Consistent marginals for the spin-1 XY bond-alternating chain with single-ion anisotropy

Each cell n ∈ ℤ has spins aₙ and bₙ of length 1 (ħ = 1), and

H = Σₙ [−aˣₙbˣₙ − 0.5 [aʸₙbʸₙ + bˣₙaˣₙ₊₁ + (aᶻₙ)² + (bᶻₙ)²] − 0.25 bʸₙaʸₙ₊₁].

Bound the ground-state energy per cell, e, by requiring a cluster's density matrix to look translation invariant.

Gaps and percentages come from the printed, rounded numbers, unless stated otherwise.

On the consecutive sites a₁, b₁, a₂, sharing each term equally among its copies gives

K = −aˣ₁bˣ₁ − (1/2) [aʸ₁bʸ₁ + bˣ₁aˣ₂ + (bᶻ₁)²] − (1/4) [bʸ₁aʸ₂ + (aᶻ₁)² + (aᶻ₂)²],

whose translates add up to H. The sectors of K begin at −2.1165 for even parity of the number of steps down from all spins up and −2.081 for odd. So e ≥ −2.1165 (bounds are verified and rounded outwards). Averaged over translations, the true state has the same reduced density matrix (marginal) on a₁ and a₂, and minimizing ⟨K⟩ under that condition raises the bound to −2.1015. To see what matters, each row below requires one more operator to have the same mean on all its copies in the cluster. Each was picked for its gain and simplicity, from up to 13 tried at that step.

operator | copies' means in the previous optimal density matrix | e ≥ | part of the full gain so far
(aᶻₙ)² | 0.60, 0.69 | −2.1072 | 62%
(aˣₙ)² | 0.959, 0.990 | −2.1015 | 100%

The multipliers of these conditions add terms that cancel between translates. Rounded, they give the certificate

K′ = −aˣ₁bˣ₁ − 0.5 aʸ₁bʸ₁ − 0.5 bˣ₁aˣ₂ − 0.25 bʸ₁aʸ₂ − 0.4 (aᶻ₁)² − 0.1 (aᶻ₂)² − 0.5 (bᶻ₁)² − 0.35 (aˣ₁)² + 0.35 (aˣ₂)².

The sectors of K′ begin at −2.101501 for even parity and −2.084 for odd. So e ≥ −2.10151. The last row's −2.1015 uses the multipliers before rounding, in a separate certificate.

On a₁…b₂, equal shares give −2.09275, and equal marginals on a₁b₁ and a₂b₂ give −2.08547.

operator | copies' means in the previous optimal density matrix | e ≥ | part of the full gain so far | lost if only this row is dropped (from unrounded values)
(aᶻₙ)² | 0.628, 0.577 | −2.09081 | 27% | 35%
(bᶻₙ)² | 0.574, 0.630 | −2.08836 | 60% | 35%
(aˣₙ)² | 0.973, 0.964 | −2.08812 | 64% | 36%
(bˣₙ)² | 0.961, 0.976 | −2.08548 | 99.9% | 36%

Rounded, the multipliers of these conditions give

K″ = −0.5 aˣ₁bˣ₁ − 0.5 aˣ₂bˣ₂ − 0.25 aʸ₁bʸ₁ − 0.25 aʸ₂bʸ₂ − 0.5 bˣ₁aˣ₂ − 0.25 bʸ₁aʸ₂ − 0.15 (aᶻ₁)² − 0.35 (aᶻ₂)² − 0.35 (bᶻ₁)² − 0.15 (bᶻ₂)² + 0.3 (aˣ₁)² − 0.3 (aˣ₂)² − 0.3 (bˣ₁)² + 0.3 (bˣ₂)².

The sectors of K″ begin at −2.08557 for even parity and −2.076 for odd. So e ≥ −2.08557. The last row's −2.08548 uses the multipliers before rounding, and the full −2.08547 uses all the conditions, in separate certificates.

Matrix-product states of bond dimension χ give e ≤ −2.0769 (χ = 2), −2.07884 (χ = 4) and −2.07885 (χ = 8 to 32). The best product state found has −2.04167, so the correlation energy is about 0.03718. The table's three lower bounds impose no condition, equal means for the terms of H, and equal marginals. The gap from the third to −2.07885 is given relative to the correlation energy.

best cluster tried of each length | states | no condition | terms of H | marginals | gap | time
a₁b₁a₂ | 27 | −2.1165 | −2.1072 | −2.1015 | 61% | 0.4 s
a₁…b₂ | 81 | −2.09275 | −2.08836 | −2.08547 | 18% | 0.06 s
a₁…a₃ | 243 | −2.095 | −2.0810 | −2.07966 | 2.2% | 0.5 s

Hence −2.07966 ≤ e ≤ −2.07885. The lower bound comes from the marginals on a₁…a₃, by a separate certificate that is not printed. On a₁…a₃, operators outside H close 62% of the gap left at −2.0810.

uncertified mean | optimum on 3 spins | on 5 | trial state
aˣₙbˣₙ | 0.926 | 0.950 | 0.952
aʸₙbʸₙ | 0.138 | 0.133 | 0.130
bˣₙaˣₙ₊₁ | 0.926 | 0.928 | 0.931
bʸₙaʸₙ₊₁ | 0.136 | 0.053 | 0.052
(aᶻₙ)² | 0.622 | 0.586 | 0.583
(bᶻₙ)² | 0.597 | 0.585 | 0.583
(aˣₙ)² | 0.976 | 0.974 | 0.975

The optimum has entropy 0.01 bits on a₁b₁a₂ but 1.10 on a₁, a drop that no translation-invariant state can have. On a₁…a₃ the drop is 0.24 bits.

With coefficient g on O = (aᶻₙ)² + (bᶻₙ)², equal marginals within a₁…a₃ and freshly optimized trial states with χ ≤ 16 give:

g | e ≥ | e ≤ | product state | gap | ⟨O⟩ at the optimum | in the trial state
−0.25 | −1.79865 | −1.79835 | −1.76042 | 0.79% | 1.079 | 1.078
−0.5 | −2.07966 | −2.07885 | −2.04167 | 2.2% | 1.171 | 1.166
−0.75 | −2.3854 | −2.3820 | −2.3438 | 8.9% | 1.278 | 1.260
−1 | −2.721 | −2.709 | −2.667 | 29% | 1.405 | 1.366
−1.5 | −3.490 | −3.467 | −3.375 | 25% | 1.661 | 1.687